Effective mass along ∇x from the ground state's density, in a tetragonal lattice with space group P4

In the infinite continuum, H = −∇² + (∇²√ρ)/√ρ has ground state √ρ, where

ρ = 1 − 0.2 C₁ − 0.2 C₂ + 0.2 C₃
C₁ = cos z
C₂ = cos x sin z + cos y sin z
C₃ = cos(2x + y) + cos(x − 2y)

The coordinates are the phases of the reciprocal basis vectors, in which ∇² = ∂x² + ∂y² + 1.5∂z². For small k along ∇x the lowest band is φ|k|². Bound φ = m/m*, which is also a mean-field condensate's superfluid fraction at this density.

Bounds and percentage ranges are rounded outwards (lower limits down, upper ones up). Percentages come from the printed numbers.

For periodic u, the state √ρ exp(iκ(x + u)) has energy κ²J, where J = ⟨ρ|∇(x + u)|²⟩ is a mean over the cell. The best u is exact to order κ², so φ = min J. Subdividing the cell proves 0.15 ≤ ρ ≤ 1.85, so φ ≥ 0.15. By Cauchy–Schwarz, any conserved current also gives a lower bound. A uniform one gives φ ≥ 1/⟨1/ρ⟩ ≥ 0.90, and straight streamlines (Leggett) the mean of each line's harmonic mean, φ ≥ 0.94. At fixed x, ρ averages to 1, so no u(x) improves on φ ≤ 1.

Any u has a residual r = ∇·ρ∇(x + u), and correcting it would lower J by exactly ⟨r (−∇·ρ∇)⁻¹ r⟩. Replacing ρ there by its extremes puts the minimum between J − R/0.15 and J − R/1.85, where R = ⟨r (−∇²)⁻¹ r⟩. These 24 waves are needed, with −∇²f = tf:

wave | t | mean square
f₁ = sin x sin z | 2.5 | 1/4
f₂ = sin(2x + y) | 5 | 1/2
f₃ = sin(x − 2y) | 5 | 1/2
f₄ = sin(x + y) | 2 | 1/2
f₅ = sin(x − y) | 2 | 1/2
f₆ = sin(x + y) sin z | 3.5 | 1/4
f₇ = sin(x − y) sin z | 3.5 | 1/4
f₈ = sin 2x | 4 | 1/2
f₉ = sin 2x sin z | 5.5 | 1/4
f₁₀ = sin 2y sin z | 5.5 | 1/4
f₁₁ = sin(2x + y) cos z | 6.5 | 1/4
f₁₂ = sin(x − 2y) cos z | 6.5 | 1/4
f₁₃ = sin x sin 2z | 7 | 1/4
f₁₄ = sin(x + y) cos 2z | 8 | 1/4
f₁₅ = sin(x − y) cos 2z | 8 | 1/4
f₁₆ = sin(2x + 2y) sin z | 9.5 | 1/4
f₁₇ = sin(2x − 2y) sin z | 9.5 | 1/4
f₁₈ = sin(3x − y) | 10 | 1/2
f₁₉ = sin 2x cos 2z | 10 | 1/4
f₂₀ = sin(x + 3y) | 10 | 1/2
f₂₁ = sin(3x + y) sin z | 11.5 | 1/4
f₂₂ = sin(x − 3y) sin z | 11.5 | 1/4
f₂₃ = sin(4x + 2y) | 20 | 1/2
f₂₄ = sin(2x − 4y) | 20 | 1/2

∇x·∇C₁ = 0, ∇x·∇C₂ = −f₁ and ∇x·∇C₃ = −2 f₂ − f₃. So u = 0 has r = 0.2 f₁ − 0.4 f₂ − 0.2 f₃ and R = 0.2²×(1/4)/2.5 + 0.4²×(1/2)/5 + 0.2²×(1/2)/5 ≈ 0.02400, giving 0.840 ≤ φ ≤ 0.988, which gains nothing from below. Next vary u in f₁, f₂ and f₃.

−∇·(C₁∇f₁) = 2 f₁₃
−∇·(C₂∇f₁) = (1/4) f₄ + (1/4) f₅ + (1/2) f₈ − f₁₄ − f₁₅ − (5/4) f₁₉
−∇·(C₃∇f₁) = −(1/4) f₆ + (3/4) f₁₀ + (7/4) f₁₇ + (9/4) f₂₁
−∇·(C₁∇f₂) = 5 f₁₁
−∇·(C₂∇f₂) = (3/2) f₆ + 2 f₉ + 3 f₁₆ + (7/2) f₂₁
−∇·(C₃∇f₂) = (5/2) f₁₈ + (5/2) f₂₀ + 5 f₂₃
−∇·(C₁∇f₃) = 5 f₁₂
−∇·(C₂∇f₃) = (3/2) f₇ − 2 f₁₀ + 3 f₁₇ + (7/2) f₂₂
−∇·(C₃∇f₃) = (5/2) f₁₈ − (5/2) f₂₀ + 5 f₂₄

With coefficients c₁, c₂ and c₃, J = 1 − 0.1 c₁ + 0.4 c₂ + 0.2 c₃ + 0.625 c₁² + 2.5 c₂² + 2.5 c₃². Near its minimum, u = 0.08 f₁ − 0.08 f₂ − 0.04 f₃ has J ≈ 0.97600 and
r = 0.004 f₄ + 0.004 f₅ − 0.02 f₆ − 0.012 f₇ + 0.008 f₈ − 0.032 f₉ + 0.004 f₁₀ − 0.08 f₁₁ − 0.04 f₁₂ + 0.032 f₁₃ − 0.016 f₁₄ − 0.016 f₁₅ − 0.048 f₁₆ − 0.052 f₁₇ + 0.06 f₁₈ − 0.02 f₁₉ + 0.02 f₂₀ − 0.092 f₂₁ − 0.028 f₂₂ + 0.08 f₂₃ + 0.04 f₂₄.
Then R ≈ 0.00121 (its largest parts being 20% from f₁₁, 15% from f₂₁ and 15% from f₁₈), so 0.9679 ≤ φ ≤ 0.9754. The best u has the symmetry of ∇x·∇ρ, and all such waves up to a cutoff give:

symmetrized waves in u | J ≤ | φ ≥ | φ ≤ | width/(1 − φ) | time
18 with t ≤ 5 | 0.9760 | 0.9682 | 0.9754 | 28% | 0.9 ms
40 with t ≤ 8 | 0.9756 | 0.9702 | 0.9751 | 19% | 6 ms
94 with t ≤ 14.5 | 0.9749 | 0.9731 | 0.9748 | 6.7% | 2 ms
208 with t ≤ 25 | 0.97461 | 0.97444 | 0.97459 | 0.59% | 13 ms
346 with t ≤ 34 | 0.974579 | 0.974527 | 0.974575 | 0.19% | 16 ms

So 1.026088 ≤ m*/m ≤ 1.026139. Second order in ρ − 1 gives 1 − 0.02400, which is provably too high, by 5.6% to 5.8% of 1 − φ. Along ∇z, φ lies in [0.9666, 0.9667], so that direction is heavier.

Changing the modulation gives:

ρ | second order | certified φ
1 − 0.1 C₁ − 0.1 C₂ + 0.1 C₃ | 0.9940 | [0.9939, 0.9940]
1 − 0.2 C₂ + 0.2 C₃ | 0.9760 | [0.9749, 0.9751]
1 − 0.2 C₁ + 0.2 C₃ | 0.9800 | [0.9792, 0.9793]
1 − 0.2 C₁ − 0.2 C₂ | 0.9960 | [0.9959, 0.9960]